Casimir bounds for Fe₈ as a sulfide-bridged singly bridged double cubane

All 8 sites are Fe³⁺ (s = 5/2). H = Σ J Sᵢ·Sⱼ over 13 bonds (model values, cm⁻¹):
J = 400 on 1–4, 2–4, 3–4, 4–5, 5–6, 5–7, 5–8
J = 300 on 1–2, 1–3, 2–3, 6–7, 6–8, 7–8
Bound E₀, the lowest of its 1,679,616 energies, by splitting H into solvable pieces.

Bounds are rounded outwards (lower ones down, upper ones up). Gaps, the slack and its shares come from the printed numbers.

If H is a sum of pieces, E₀ is at least the sum of their lowest eigenvalues. S(A) sums the spins on the sites A, so S(A)² = Σ s(s+1) + 2Σ Sᵢ·Sⱼ. Two such spins of sizes a and b, coupled to c (written a ⊗ b → c), have S(A)·S(B) = [c(c+1) − a(a+1) − b(b+1)]/2. Images are under the 72 symmetries generated by (2 3), (7 8), (6 7), (1 2) and (1 6)(2 7)(3 8)(4 5).

Minimizing each bond, E₀ ≥ −6×300×(5/2)×(5/2 + 1) − 7×400×(5/2)×(5/2 + 1) = −40250. That would need S₄·S(1,2,3,5) = −4×8.75 = −35, below its minimum −27.5.

A star is a site with some of its neighbours. A linear program shares the couplings among stars:
  200 S₄·S(1,2,3,5) ≥ −200×(5/2)×(10 + 1) = −5500; likewise S₅·S(4,6,7,8)
  150 S₁·S(2,3,4) ≥ −150×(5/2)×(15/2 + 1) = −3187.5; likewise S₂·S(1,3,4), S₃·S(1,2,4), S₆·S(5,7,8), S₇·S(5,6,8) and S₈·S(5,6,7)
  50 S₄·S(1,2,3) ≥ −50×(5/2)×(15/2 + 1) = −1062.5; likewise S₅·S(6,7,8)
Pairs in several pieces get their full J: 2×150 = 300 on 1–2; 200 + 150 + 50 = 400 on 1–4; 2×200 = 400 on 4–5 (and pairs equivalent by symmetry). So E₀ ≥ −2×5500 − 6×3187.5 − 2×1062.5 = −32250. No weights do better: ⟨Sᵢ·Sⱼ⟩ = −85/12 on 1–2, 1–3, 1–4, 2–3, 2–4, 3–4, 5–6, 5–7, 5–8, 6–7, 6–8, 7–8; −6.25 on 4–5 obeys all such inequalities at this energy. But it makes S(1,2,3,4)² = 35 + 2×(−6×85/12) = −50, below its minimum 0.

Adding triangles and tetrahedra:
  50 S₄·S(1,2,3,5) ≥ −50×(5/2)×(10 + 1) = −1375; likewise S₅·S(4,6,7,8)
  150 S(1,2,3,4)² ≥ 0; likewise S(5,6,7,8)²
  50 S₄·S(1,5) ≥ −50×(5/2)×(5 + 1) = −750; likewise S₄·S(2,5), S₄·S(3,5), S₅·S(4,6), S₅·S(4,7) and S₅·S(4,8)
Pairs in several pieces get their full J: 300 + 2×50 = 400 on 1–4; 8×50 = 400 on 4–5 (and pairs equivalent by symmetry). Subtract the squares' s(s+1) terms, 1200×8.75 = 10500. So E₀ ≥ −2×1375 − 6×750 − 10500 = −17750. Bicliques such as S(1,2)·S(3,4) gain nothing.

S(A)², S(B)² and S(A)·S(B) commute, so mixed pieces are solvable too, bonded or not:
  200 S₄·S(1,2,3,5) + 42 S(1,2,3,5)² is least at 5/2 ⊗ 5 → 5/2: 200×(−15) + 42×30 = −1740 [2 images]
  200 S₄·S(1,2,3) + 78 S(1,2,3)² is least at 5/2 ⊗ 5/2 → 0: 200×(−8.75) + 78×8.75 = −1067.5 [2 images]
  −84 S₄·S(6,7,8) + 30 S(6,7,8)² is least at 5/2 ⊗ 7/2 → 6: −84×8.75 + 30×15.75 = −262.5 [2 images]
Pairs in several pieces get their full J: 156 + 84 + 60 = 300 on 1–2; 2×200 = 400 on 1–4, 4–5; 84 − 84 = 0 on 1–5 (and pairs equivalent by symmetry). Subtract the squares' s(s+1) terms, 984×8.75 = 8610. So E₀ ≥ −2×1740 − 2×1067.5 − 2×262.5 − 8610 = −14750.

Any state's mean energy bounds E₀ from above. A collinear state with 2, 3, 5, 6 down frustrates 1–4, 2–3, 5–6, 7–8 and gives −5×2500 − 4×1875 + 2×1875 + 2×2500 = −11250. In a coupled state Sᵢ acts as gᵢS(A) (projection theorem), with g = 1 at first. Joining A to B adds the energy K times the product S(A)·S(B), where K = Σ J gᵢgⱼ over the bonds between them:
  Align S(3,5) to 5: g = 1/2.
  Align S(4,8) to 5: g = 1/2.
  S₆ with S₇, 5/2 ⊗ 5/2 → 0: product (0 − 8.75 − 8.75)/2 = −8.75, K = 300, energy −2625.
  S(3,5) with S(4,8), 5 ⊗ 5 → 0: product (0 − 30 − 30)/2 = −30, K = 3×400×(1/2)×(1/2) = 300, energy −9000.
  S₁ with S₂, 5/2 ⊗ 5/2 → 0: product (0 − 8.75 − 8.75)/2 = −8.75, K = 300, energy −2625.
So E₀ ≤ −2×2625 − 9000 = −14250, with S = 0.

method | certified E₀ | relative gap to −14354
13 bonds | ≥ −40250 | 180%
+ 46 stars | ≥ −32250 | 125%
+ 10 triangles and tetrahedra | ≥ −17750 | 24%
+ 6 bicliques | ≥ −17750 | 24%
6 pieces as above | ≥ −14750 | 2.8%
SDP, ⟨O†O⟩ ≥ 0 for O linear in the spins (5 moments, <0.1 s) | ≥ −16042 | 12%
SDP, O quadratic (37 moments, <0.1 s) | ≥ −14438 | 0.59%
collinear | ≤ −11250 | 22%
coupled | ≤ −14250 | 0.72%
matrix-product state (12 multiplets kept, S = 0, 1 s) | ≤ −14354 | 0

Uncertified ⟨Sᵢ·Sⱼ⟩, averaged over images, in the matrix-product state (coupled state in brackets): −2.92 (−2.92) on 1–2, −2.65 (−2.50) on 1–4, −6.87 (−7.50) on 4–5. The last split's slack, −14354 + 14750 = 396, divides among its pieces by how far their means in that state (from unrounded correlations) exceed their minima:
piece | mean | minimum | share with images
200 S₄·S(1,2,3) + 78 S(1,2,3)² | −907 | −1067.5 | 81%
200 S₄·S(1,2,3,5) + 42 S(1,2,3,5)² | −1718.4 | −1740 | 11%
−84 S₄·S(6,7,8) + 30 S(6,7,8)² | −247 | −262.5 | 8%